Casimir inequalities for a spin-(½, 1, 3/2) Heisenberg strip with three sites, two squares and one hexagon per cell

Each cell n ∈ ℤ has spins aₙ, bₙ and cₙ of lengths ½, 1 and 3/2 (ħ = 1), and

H = Σₙ [aₙ·bₙ + 4 (aₙ·cₙ + cₙ·aₙ₊₂ + aₙ·bₙ₊₁ + bₙ·aₙ₊₁)].

Bound the ground-state energy per cell, e, in exact rationals by adding angular momenta.

Bounds are rounded outwards (lower ones down, upper ones up), but a fraction's decimal after ≈ is rounded to the nearest. The gap and percentages come from the printed bounds, and the one after “at most” is rounded up.

Averaged over n, let x = ⟨aₙ·bₙ⟩, y = ⟨aₙ·cₙ + cₙ·aₙ₊₂⟩/2 and z = ⟨aₙ·bₙ₊₁ + bₙ·aₙ₊₁⟩/2, so that e = x + 8y + 8z. A block here is two groups of spins, with one coupling inside each and one between them. The pairs in a group of total length A add up to [A(A + 1) − Σs(s + 1)]/2, and groups of lengths A ≥ B have a scalar product in [−B(A + 1), AB]. A block's lowest level, averaged over its images under the lattice's symmetries, is a linear inequality on the means, and a linear program combines these.

Single bonds give x ≥ −1, y ≥ −5/4 and z ≥ −1, so e ≥ −1 − 10 − 8 = −19.

Blocks of three spins:
- a₁·(b₁ + c₁) ≥ −½×(5/2 + 1), so x + y ≥ −7/4 (the last optimum had −9/4).
- a₃·(c₁ + c₃) ≥ −½×(3 + 1), so y ≥ −1 (was −5/4).
- a₂·(b₁ + b₃) ≥ −½×(2 + 1), so z ≥ −3/4 (was −1).
Then e = (x + y) + 7y + 8z ≥ −7/4 − 7 − 6 = −59/4 = −14.75. An optimal point is x = −3/4, y = −1, z = −3/4.

Blocks of four spins:
- a₂·(b₁ + b₂ + b₃) ≥ −½×(3 + 1), so x + 2z ≥ −2 (was −9/4).
- a₂·(b₁ + c₂ + b₃) ≥ −½×(7/2 + 1), so y + 2z ≥ −9/4 (was −5/2).
- a₃·(c₁ + b₂ + c₃) ≥ −½×(4 + 1), so 2y + z ≥ −5/2 (was −11/4).
Then e = (x + 2z) + (4/3)(y + 2z) + (10/3)(2y + z) ≥ −2 − 3 − 25/3 = −40/3 ≈ −13.3333. An optimal point is x = −2/3, y = −11/12, z = −2/3.

Blocks of five spins:
- a₂·(b₁ + b₂ + c₂ + b₃) ≥ −½×(9/2 + 1), so x + y + 2z ≥ −11/4 (was −35/12).
- a₃·(c₁ + b₂ + b₃ + c₃) ≥ −½×(5 + 1), so x + 2y + z ≥ −3 (was −19/6).
- a₃·(c₁ + b₂ + c₃ + b₄) ≥ −½×(5 + 1), so y + z ≥ −3/2 (was −19/12).
Then e = (1/2)(x + y + 2z) + (1/2)(x + 2y + z) + (13/2)(y + z) ≥ −11/8 − 3/2 − 39/4 = −101/8 = −12.625. An optimal point is x = −5/8, y = −7/8, z = −5/8.

Blocks of six spins:
- a₃·(c₁ + b₂ + b₃ + c₃ + b₄) ≥ −½×(6 + 1), so x + 2y + 2z ≥ −7/2 (was −29/8).
Then e = (x + 2y + 2z) + 6(y + z) ≥ −7/2 − 9 = −25/2 = −12.5. An optimal point is x = −1/2, y = −1, z = −1/2.

All two-group blocks of up to six among nine consecutive spins (ordered a₁, b₁, c₁, a₂, …), with 18 unknowns, stay at −25/2.

From above, take products of blocks in which two groups at full length are coupled to their least total spin. The projection theorem gives the moments, and a bond between blocks has their product. Periods of 1, 2 and 3 cells were searched.
- Single spins, repeated every cell: point a₁ up and b₁, c₁ down. Then x = −1/2, y = −3/4 and z = −1/2, so e ≤ −21/2 = −10.5.
- Pairs: nothing lower was found.
- Up to five spins, repeated every three cells: couple b₁ + c₂ + b₃ (spin 7/2) with a₂ to total spin 3, pointing down, so that, for example, ⟨a₂·c₂⟩ = −27/28, ⟨b₁·a₂⟩ = −9/14, ⟨cᶻ₂⟩ = −81/56, ⟨bᶻ₁⟩ = −27/28 and ⟨aᶻ₂⟩ = 3/8; couple c₁ + b₂ + c₃ (spin 4) with a₃ to total spin 7/2, pointing down, so that, for example, ⟨b₂·a₃⟩ = −5/8, ⟨c₁·a₃⟩ = −15/16, ⟨bᶻ₂⟩ = −35/36, ⟨cᶻ₁⟩ = −35/24 and ⟨aᶻ₃⟩ = 7/18; point a₁ up. Then x = (−27/56 − 35/96 − 3/8)/3 = −821/2016, y = (−35/48 − 27/28 − 2×15/16 − 81/112 − 35/64)/6 = −929/1152 and z = (−2×9/14 − 5/8 − 27/56 − 35/72 − 3/8)/6 = −205/378, so e ≤ −67721/6048 ≈ −11.1973.

Numerically, weighted clusters of 8 spins certify e ≥ −13.406 (0.1 s for the best cluster tried), and a matrix-product state of bond dimension 32 certifies e ≤ −12.336 (2 s). The gap between the rational bounds −25/2 and −67721/6048 is 1.30, about 11% of |e| ≈ 12.336. By the numerical bounds, the rational lower bound's own error is at most 13% of that gap.

The matrix-product state has x = −0.4453, y = −0.8937 and z = −0.5926 (uncertified). Its excess over −25/2, which includes its own error, is the sum of each inequality's slack times its multiplier:

inequality | slack | multiplier | product
x + 2y + 2z ≥ −7/2 | 0.0821 | 1 | 0.0821
y + z ≥ −3/2 | 0.0137 | 6 | 0.0822

These products, from the rounded means, add up to 0.1643.

With coupling J on the y and z bonds, e = x + 2Jy + 2Jz. The inequalities above give:

J | optimal x, y, z | e ≥
0 to 1 | −1, −3/4, −1/2 | −1 − (5/2)J
1 to 8 | −1/2, −1, −1/2 | −1/2 − 3J